Bounds on the magnetization curve of the spin-1/2 Heisenberg antiferromagnet on the Cairo pentagonal lattice with the diagonals of its pentagons, J = (1, 1, 1, 1, 1)

Spins 1/2 sit on the infinite Cairo pentagonal lattice with the diagonals of its pentagons. Its 2D cell has six sites (A1, A2, B1 to B4), and B3(0,1) is B3 shifted by (0,1) cells. Each cell's 30 bonds form five symmetry classes:
class 1, J₁ = 1: A1–B1, A1–B2, A1–B3(0,1), A1–B4(1,0), A2–B1(−1,0), A2–B2, A2–B3, A2–B4(0,−1) (making a connected net)
class 2, J₂ = 1: B1–B3, B2–B4 (making dimers)
class 3, J₃ = 1: A1–A2, A1–A2(1,0), A1–A2(0,1), A1–A2(1,1) (diagonals, making a connected net)
class 4, J₄ = 1: B1–B2, B1–B2(1,0), B1–B4(1,0), B1–B4(1,−1), B2–B3, B2–B3(0,1), B3–B4(0,−1), B3–B4(1,−1) (diagonals, making a connected net)
class 5, J₅ = 1: A1–B1(0,1), A1–B2(1,0), A1–B3, A1–B4, A2–B1, A2–B2(0,−1), A2–B3(−1,0), A2–B4 (diagonals, making a connected net)
H = Σ J Sᵢ·Sⱼ − h Σ Sᶻᵢ counts each bond once, with ħ = 1. Bound the ground-state energy per site e at every h ≥ 0, and the field h* at which all spins become polarized.

Decimal bounds and ranges are rounded outwards (lower ends down, upper ends up), and the cone's coefficient of sin²θ up. Gaps and the trial energy's size come from the rounded bounds.

Let c₁, c₂, c₃, c₄, c₅ be the mean of ⟨S·S⟩ over each class, and m that of ⟨Sᶻ⟩, which by site letter is m = (1/3)m(A) + (2/3)m(B). Then e = (4/3)c₁ + (1/3)c₂ + (2/3)c₃ + (4/3)c₄ + (4/3)c₅ − hm. A piece with total spin T has Tᶻ ≤ T, so any rising line under its levels, plotted against T, is an operator inequality in Tᶻ. Averaged over the piece's symmetry copies, it holds for these means in any state. S₁, S₂, … are a piece's spins as listed, and a sum of spins shares its letter with its quantum number.

The bond A1–B1 has levels −3/4, 1/4 at T = 0, 1, so c₁ ≥ max[−3/4, m(A) + m(B) − 3/4].
The bond B1–B3 likewise gives c₂ ≥ max[−3/4, 2m(B) − 3/4].
The bond A1–A2 likewise gives c₃ ≥ max[−3/4, 2m(A) − 3/4].
The bond B1–B2 likewise gives c₄ ≥ max[−3/4, 2m(B) − 3/4].
The bond A1–B1(0,1) likewise gives c₅ ≥ max[−3/4, m(A) + m(B) − 3/4].
(a) On the triangular bipyramid {A1, A2, B2, B1, B4}, K = S₄+S₅ and T = S₁+S₂+S₃+K give S₁·S₂ + S₁·S₃ + S₁·K + S₂·S₃ + S₂·K + S₃·K = (1/2)T(T+1) − (1/2)K(K+1) − 9/8. Its lowest level for each T is −7/4, −1/4, 9/4 at T = 1/2, 3/2, 5/2, and Tᶻ averages to 2m(A) + 3m(B). So
  3c₁ + c₂ + c₃ + c₄ + 3c₅ ≥ max[−7/4, 3m(A) + (9/2)m(B) − 5/2, 5m(A) + (15/2)m(B) − 4].
(b) On the square {B1, B3, B2, B4(1,−1)} (opposite corners first), K = S₁+S₂, L = S₃+S₄ and T = K+L give K·L = (1/2)T(T+1) − (1/2)L(L+1) − (1/2)K(K+1). Its lowest level for each T is −2, −1, 1 at T = 0, 1, 2, and Tᶻ averages to 4m(B). So
  4c₄ ≥ max[−2, 4m(B) − 2, 8m(B) − 3].

Minimizing e under these, with c₁ ≤ 1/4, c₂ ≤ 1/4, c₃ ≤ 1/4, c₄ ≤ 1/4, c₅ ≤ 1/4, |m(A)| ≤ 1/2 and |m(B)| ≤ 1/2, gives a broken line:
h | optimal c₁, c₂, c₃, c₄, c₅ | optimal m(A), m(B) | e ≥
0 to 4/3 | 1/4, 1/4, −3/4, −1/2, −1/2 | 0, 0 | −17/12
4/3 to 13/3 | 1/4, 1/4, −3/4, −1/3, −5/9 | 0, 1/6 | −137/108 − (1/9)h
13/3 to 16/3 | 1/4, 1/4, −3/4, −1/4, −11/24 | 0, 1/4 | −37/36 − (1/6)h
16/3 to 20/3 | 1/24, 1/4, 0, −1/4, −1/8 | 3/8, 1/4 | −13/36 − (7/24)h
20/3 to 8 | 1/4, 1/4, −3/4, 1/4, −1/4 | 0, 1/2 | −1/12 − (1/3)h
above 8 | 1/4, 1/4, 1/4, 1/4, 1/4 | 1/2, 1/2 | 5/4 − (1/2)h
As e is concave in h, and its slope is at least −1/2, only the corners need proof, each by a positive combination of the inequalities. For example:
  h = 0: e = (1/9)(−c₂) + (2/9)c₃ + (4/9)(3c₁ + c₂ + c₃ + c₄ + 3c₅) + (8/9)c₄ ≥ −1/36 − 1/6 − 7/9 − 4/9 = −17/12
  h = 16/3: e = (1/9)(−c₂) + (2/9)(c₃ − 2m(A)) + (2/3)(c₄ − 2m(B)) + (2/9)(6c₁ + 2c₂ + 2c₃ + 2c₄ + 6c₅ − 6m(A) − 9m(B)) + (2/9)(c₄ − m(B)) ≥ −1/36 − 1/6 − 1/2 − 10/9 − 1/9 = −23/12
  h = 8: e = (2/9)(−m(B)) + (1/9)(−c₂) + (2/9)(c₃ − 2m(A)) + (8/9)(c₄ − 2m(B)) + (2/9)(6c₁ + 2c₂ + 2c₃ + 2c₄ + 6c₅ − 10m(A) − 15m(B)) ≥ −1/9 − 1/36 − 1/6 − 2/3 − 16/9 = −11/4

Trial states give upper bounds. In the cone state the spins have azimuth 0° at A1, 135° at A2, 210° at B1, 345° at B2, 150° at B3, 285° at B4, advancing by 90° and 0° per cell along the axes, and one polar angle θ. So e ≤ −0.4395 sin²θ + (5/4) cos²θ − (1/2)h cos θ, which is least at cos θ ≈ 0.1480 h, up to 1.
State 1 has A1 down and the rest up: c₁ = 0, c₂ = 1/4, c₃ = −1/4, c₄ = 1/4, c₅ = 0 and m = 1/3, so e ≤ 1/4 − (1/3)h.
State 2 has all spins up: c₁ = 1/4, c₂ = 1/4, c₃ = 1/4, c₄ = 1/4, c₅ = 1/4 and m = 1/2, so e ≤ 5/4 − (1/2)h.

The pieces are added one at a time below. Gaps are relative to 0.439, the size of the trial energy at h = 0. The last column is what the inequalities allow once e is at most the trial energy, before that is rounded.
h | e ≥ from bonds | with (a) | with (b) | e ≤ | gap | m over its saturated value
0 | −3.750 | −1.639 | −1.417 | −0.439 (cone) | 223% | ≤ 0.56
2 | −3.750 | −1.695 | −1.491 | −0.587 (cone) | 206% | ≤ 0.73
4 | −3.750 | −1.862 | −1.713 | −1.083 (state 1) | 144% | ≤ 0.84
6 | −3.750 | −2.121 | −2.112 | −1.771 (cone) | 78% | 0.15 to 0.98

Above h = 8 the lower bound equals the polarized state's energy, so h* ≤ 8. The cone is lower than that state up to h = 6.758. Small tilts εu, with u = −1, 1, 0, 0, 0, 0 on A1, A2, B1, B2, B3, B4, do better. As Σ(uᵢ − uⱼ)² is 8, 0, 16, 0 and 8 by class, they change a cell's energy by ε²/2 times hΣSᵢuᵢ² − ΣJSᵢSⱼ(uᵢ − uⱼ)² = h − 8, which is negative for h < 8. So h* = 8 exactly.